Whole electrons as constraints: H₃NNH⁺ as the N1–N2 bond stretches, (5e, 5o)

The model geometry is Cs, with these bond lengths in Å: N1–N2 1.43; N1–H1 1.03; N2–H2, N2–H3 1.03; N2–H4 1.03. Angles: H4–N2–N1 108°, H2–N2–N1 113°, H1–N1–N2 106°. Dihedrals: H2–N2–N1–H1 61°, H4–N2–N1–H1 180°. From there N1–N2 is set to r = 1.43, 2.9, 3.6 and 4.6 Å, the pieces moving rigidly. At each point H is the Coulomb Hamiltonian of 5 electrons in the 5 active orbitals of a ²A″ CASSCF/cc-pVDZ solution, with 6 inner orbitals (5 a′, 1 a″) kept full. This finite model is defined by its integrals in double precision, and its lower bounds say nothing about the continuum.

The active orbitals are rotated to diagonalize their Löwdin population on one side of the bond, A (N1 and H1), assigned to A if that exceeds ½, and made natural within each side. At 4.6 Å, A has orbitals 1 and 2 of these (Cs labels):
1 (a″): N1 2p
2 (a′): N1 2p
3 (a′): σ(N2–H4); N2 2p 53%, H4 1s 32%
4 (a′): N2 2p
5 (a′): σ*(N2–H4); H4 1s 61%, N2 2p 24%

E(r) is H's lowest doublet eigenvalue, in millihartree (mEh) from −110.950 hartree, and the stretching energy is E(4.6 Å) − E(1.43 Å). Do the density-matrix lower bounds share out fractions of an electron, and what does it buy to forbid that?

Energy bounds are rounded outwards (lower ones down, upper ones up). The gaps and percentages that follow come from the printed numbers, and are rounded up where marked ≤.

⟨H⟩ is linear in the one- and two-electron density matrices (the moments), so its minimum under conditions that every state obeys is a lower bound, here certified in interval arithmetic. The minimizing moments are called the optimum. With annihilators a, occupations n = a†a and their total N, ⟨B†B⟩ ≥ 0 for any linear combination B of monomials aa (D), a†a† (Q) or a†a (G). For aaa (T1) or a†aa (T2), the three-electron terms cancel in ⟨B†B + BB†⟩ ≥ 0. With S_z = S = 1/2, the sum rules are ⟨X(N↑ − 3)⟩ = ⟨X(N↓ − 2)⟩ = ⟨XS₊⟩ = 0 for X = 1 or a†a.

A count K, meaning a sum of occupations with integer coefficients, has integer eigenvalues, so ⟨(K − j)(K − j − 1)⟩ ≥ 0 for every whole j. This cut is linear in the moments. It says that if ⟨K⟩ has the fractional part f, then K's variance is at least f(1 − f), where G only asks for 0.

Full CI gives a numerically exact trial state Ψ, and a stretching energy of 112.369 mEh. Each lower bound below is followed by its gap to the trial energy, as a share of that. N_A counts the active electrons on A, and is listed by its mean and variance (rounded and uncertified). A ! marks a variance that no state could have.
r | E ≤ | N_A in Ψ | E ≥ by DQG | its N_A | E ≥ by DQG+T1+T2 | its N_A
1.43 Å | 0.009 | 1.950, 0.391 | −1.429 (1.3%) | 1.950, 0.388 | −0.016 (0.022%) | 1.950, 0.391
2.9 Å | 102.832 | 1.971, 0.033 | 101.169 (1.5%) | 1.968, 0.035 | 102.824 (0.0071%) | 1.971, 0.033
3.6 Å | 109.898 | 1.997, 0.003 | 108.889 (0.90%) | 1.994, 0.004 ! | 109.897 (≤ 0.00089%) | 1.997, 0.003
4.6 Å | 112.378 | 2.000, 0.000 | 111.518 (0.77%) | 1.995, 0.001 ! | 112.377 (≤ 0.00089%) | 2.000, 0.000
So at 4.6 Å, DQG shares the charge between the sides as no state or mixture of states could.

At 4.6 Å, Ψ has the leading weights |11210⟩ 0.990, |11012⟩ 0.0083, |11111⟩ 0.0012, |11021⟩ 0.00034 (digits are occupations), and the mean occupations 1.00, 1.00, 1.98, 1.00, 0.02. The DQG optimum has 1.00, 1.00, 1.98, 1.01, 0.02. A search over coefficients 0 and ±1 now adds, at first one at a time, cuts that are violated by over 0.001 (n with no arrow counts both spins). Each line describes the optimum under the cuts above it, only the first few are shown, and a sum marked ≈ was taken before rounding. From DQG, each line's cut is the best of up to six tried, except an opening one for N_A.

From DQG, where E ≥ 111.518:
K = N_A = n₁ + n₂ has the mean 1.9949 and the variance 0.0009, below 0.9949×0.0051 = 0.0051 (in Ψ, 2.0000 and 0.0000). Imposing ⟨(K − 1)(K − 2)⟩ ≥ 0 gives E ≥ 111.723, with 24% of the gap closed.
K = n₁ + n₃↓ + n₅ − n₂ has the mean 1.0100 and the variance 0.0086, below 0.0100×0.9900 = 0.0099 (in Ψ, 1.0094 and 0.0095). Imposing ⟨(K − 1)(K − 2)⟩ ≥ 0 gains next to nothing.

At 2.9 Å, the orbitals are 1 [N1 2p, a″], 2 [N1 2p, a′], 3 [σ(N2–H4), a′], 4 [N2 2p, a′] and 5 [σ*(N2–H4), a′], with the first 2 on A. Ψ has the leading weights |11210⟩ 0.956, |10220⟩ 0.031, |11012⟩ 0.0081, |12200⟩ 0.0022, and the mean occupations 1.00, 0.97, 1.98, 1.03, 0.02. The DQG optimum has 1.00, 0.97, 1.98, 1.03, 0.02.

From DQG, where E ≥ 101.169:
K = n₁↑ + n₂↑ + n₃↓ + n₄↑ + n₅↑ − n₁↓ − n₃↑ − n₄↓ − n₅↓ has the mean 1.2014 and the variance 0.1582, below 0.2014×0.7986 = 0.1608 (in Ψ, 1.2011 and 0.1659). Imposing ⟨(K − 1)(K − 2)⟩ ≥ 0 gains next to nothing.
K = n₂ + n₄ + n₅↑ − n₁ has the mean 1.0111 and the variance 0.0089, below 0.0111×0.9889 = 0.0110 (in Ψ, 1.0094 and 0.0095). Imposing ⟨(K − 1)(K − 2)⟩ ≥ 0 gains next to nothing.

The lower bounds after up to 17 such cuts each (at most 12 a round), with the share of each gap that the cut for N_A alone closes, and that all of them close (– if the search found none violated by over 0.001 at the start, or there was no gap):
r | DQG and cuts | N_A alone | all cuts | DQG+T1+T2 and cuts | N_A alone | all cuts
1.43 Å | −1.429 (1.3%) | – | – | −0.016 (0.022%) | – | –
2.9 Å | 101.171 (1.5%) | – | 0.1% | 102.824 (0.0071%) | – | –
3.6 Å | 108.934 (0.86%) | 4.3% (E ≥ 108.932) | 4.5% | 109.897 (≤ 0.00089%) | – | –
4.6 Å | 111.723 (0.58%) | 24% (E ≥ 111.723) | 24% | 112.377 (≤ 0.00089%) | – | –

At 4.6 Å, DQG with cuts (2.4 s, the whole search included) is still looser than DQG+T1+T2 without (1.1 s). In this orbital space the stretching energy is at least 111.518 − 0.009 = 111.509 mEh by DQG, and at least 112.377 − 0.009 = 112.368 by DQG+T1+T2.